Ten strictly correlated electrons in a Gaussian dot

In the continuous plane, ten electrons have a density ρ ∝ exp(−r²). Pairs at distance d repel with w = exp(−d/5)/d. V is the least mean repulsion of any plan, a joint distribution of the 10 positions with density ρ.

Bounds on V are rounded outwards (lower ones down, upper ones up), and percentages come from the printed numbers unless stated otherwise.

A first bound uses only ∫r²ρ = 10·1 = 10. As Σ_{i<j} d² = 10Σ|r_i|² − |Σr_i|², the mean d² of the 45 pairs is at most (2/9)·10 ≈ 2.22, and since w is falling and convex in d², V is at least 45 times w at that d²: V ≥ 22.4.

Upper bounds. The mean number N(r) within r is 1, 2, … at r = 0.325, 0.472, 0.597, 0.715, 0.833, 0.957, 1.10, 1.27, 1.52. Cut ρ into 2000 thin annuli of equal weight, deal them into 200 equally likely configurations, optimize each one's angles and rotate it at random. Placing electrons at N(r) = t, 1 + t, 2 + t, … for 0 < t < 1 gives V ≤ 32.042, the zigzag t, 2 − t, 2 + t, 4 − t, 4 + t, … gives 31.907, and annealing the deal gives 31.859 (14 s).

Lower bounds. Suppose w ≥ g = u(r) + u(r′) + Σ_{l≤L} K_l(r, r′) cos lθ at all radii and mutual angles θ, where each kernel K_l is positive semidefinite. Summed over all pairs and self-pairs, its term is a sum of squared multipole moments, which average at least those of ρ (zero for l > 0). So V ≥ 9∫ρu + ½∬ρρK₀ − ½Σ∫ρK_l(r, r). A semidefinite program finds g in 18 radial splines, and interval arithmetic checks it everywhere, lowering it slightly where needed. Gaps to the best plan are relative to its repulsion:
L | unknowns | V ≥ | gap | time | g at r = r′ = 0.83
0 | 171 | 21.587 | 32% | 5 s | 0.432
1 | 342 | 28.656 | 10% | 6 s | 0.668 + 0.333 cos θ
2 | 513 | 30.914 | 3.0% | 8 s | 0.804 + 0.522 cos θ + 0.151 cos 2θ
3 | 684 | 31.645 | 0.67% | 9 s | 0.889 + 0.653 cos θ + 0.244 cos 2θ + 0.074 cos 3θ
4 | 855 | 31.812 | 0.15% | 9 s | 0.935 + 0.720 cos θ + 0.300 cos 2θ + 0.111 cos 3θ + 0.028 cos 4θ
6 | 1197 | 31.825 | 0.11% | 13 s | 0.951 + 0.746 cos θ + 0.321 cos 2θ + 0.127 cos 3θ + 0.039 cos 4θ + 0.007 cos 5θ
8 | 1539 | 31.826 | 0.10% | 20 s | 0.950 + 0.744 cos θ + 0.319 cos 2θ + 0.126 cos 3θ + 0.039 cos 4θ + 0.007 cos 5θ + 0.001 cos 8θ
Terms of g under 0.0005 in size are left out.

So 31.826 ≤ V ≤ 31.859. What follows is uncertified. In the best plan, multipole fluctuations account for 3% of the unrounded gap (l = 0), 14% (l = 1), 17% (l = 2), 6% (l = 3), 2% (l = 4) and 3% (l = 5). The rest is any other l, w − g on the plan's pairs, and discretization.

The bound's derivative approximates the Kantorovich potential v = δV/δρ; a trap −v would balance the repulsion. The last three columns are averages over the best plan, for an electron at r and for the count within r:
r | N(r) | ρ | v − v(2) | outward force | distance to nearest neighbour | count's variance
0.14 | 0.19 | 3.1 | 7.53 | 1.4 | 0.62 | 0.16
0.25 | 0.61 | 3.0 | 7.27 | 2.7 | 0.62 | 0.24
0.41 | 1.55 | 2.7 | 6.68 | 4.3 | 0.61 | 0.25
0.54 | 2.53 | 2.4 | 6.06 | 5.0 | 0.63 | 0.35
0.66 | 3.53 | 2.1 | 5.41 | 5.5 | 0.64 | 0.25
0.77 | 4.47 | 1.8 | 4.78 | 5.9 | 0.66 | 0.58
0.89 | 5.47 | 1.4 | 4.10 | 5.7 | 0.69 | 0.41
1 | 6.32 | 1.2 | 3.49 | 5.3 | 0.73 | 0.32
1.2 | 7.63 | 0.75 | 2.51 | 4.5 | 0.84 | 0.43
1.4 | 8.59 | 0.45 | 1.68 | 3.8 | 0.93 | 0.26
1.7 | 9.44 | 0.18 | 0.717 | 2.8 | 1.1 | 0.25
2 | 9.82 | 0.058 | 0 | 2.1 | 1.3 | 0.15

How closely the rounded series for g follow w at r = r′ = 0.83 (rounded and not yet lowered, they can slightly exceed it):
θ | w | L = 1 | L = 2 | L = 4 | L = 8
15° | 4.420 | 0.990 | 1.439 | 1.983 | 2.055
30° | 2.136 | 0.956 | 1.332 | 1.695 | 1.728
45° | 1.386 | 0.903 | 1.173 | 1.338 | 1.344
60° | 1.021 | 0.835 | 0.990 | 1.020 | 1.020
75° | 0.808 | 0.754 | 0.808 | 0.797 | 0.803
90° | 0.674 | 0.668 | 0.653 | 0.663 | 0.671
105° | 0.583 | 0.582 | 0.538 | 0.581 | 0.583
120° | 0.522 | 0.502 | 0.468 | 0.522 | 0.521
150° | 0.453 | 0.380 | 0.427 | 0.447 | 0.451
180° | 0.432 | 0.335 | 0.433 | 0.432 | 0.432

Each program's dual is a relaxed pair distribution. In any plan 10 + 2⟨Σ_{i<j} cos lθ⟩ is a mean square, but these distributions need to keep it nonnegative only for l ≤ L:
l | L = 1 | L = 2 | L = 4 | L = 8 | plan
1 | 0.4 | 0.1 | 0.3 | 0.3 | 0.2
2 | −74 | 1.9 | 0.3 | 0.3 | 0.2
3 | 35 | −63 | 4 | 4 | 1.8
4 | 82 | 44 | 5 | 5 | 5
5 | −27 | 12 | −14 | 1.1 | 2.5
6 | −44 | 58 | 58 | 30 | 35

Some of the plan's configurations, as radii and angles from the outermost, with their repulsion before rounding:
1.5 at 0°, 1.4 at 136°, 1.2 at 282°, 1.2 at 211°, 0.74 at 37°, 0.74 at 95°, 0.63 at 327°, 0.58 at 167°, 0.52 at 248°, 0.10 at 57°: repulsion 32.0
1.7 at 0°, 1.4 at 147°, 1.2 at 284°, 1.1 at 217°, 0.83 at 43°, 0.77 at 101°, 0.65 at 335°, 0.55 at 170°, 0.44 at 257°, 0.18 at 56°: repulsion 32.0
1.6 at 0°, 1.5 at 160°, 1.1 at 292°, 1.0 at 228°, 0.87 at 50°, 0.86 at 109°, 0.60 at 346°, 0.57 at 174°, 0.38 at 261°, 0.23 at 77°: repulsion 32.0
1.9 at 0°, 1.3 at 165°, 1.1 at 290°, 0.96 at 52°, 0.95 at 227°, 0.83 at 111°, 0.69 at 347°, 0.47 at 174°, 0.38 at 273°, 0.27 at 60°: repulsion 31.8
2.6 at 0°, 1.3 at 172°, 1.1 at 294°, 1.0 at 55°, 0.89 at 233°, 0.83 at 115°, 0.73 at 354°, 0.43 at 176°, 0.36 at 284°, 0.31 at 61°: repulsion 31.0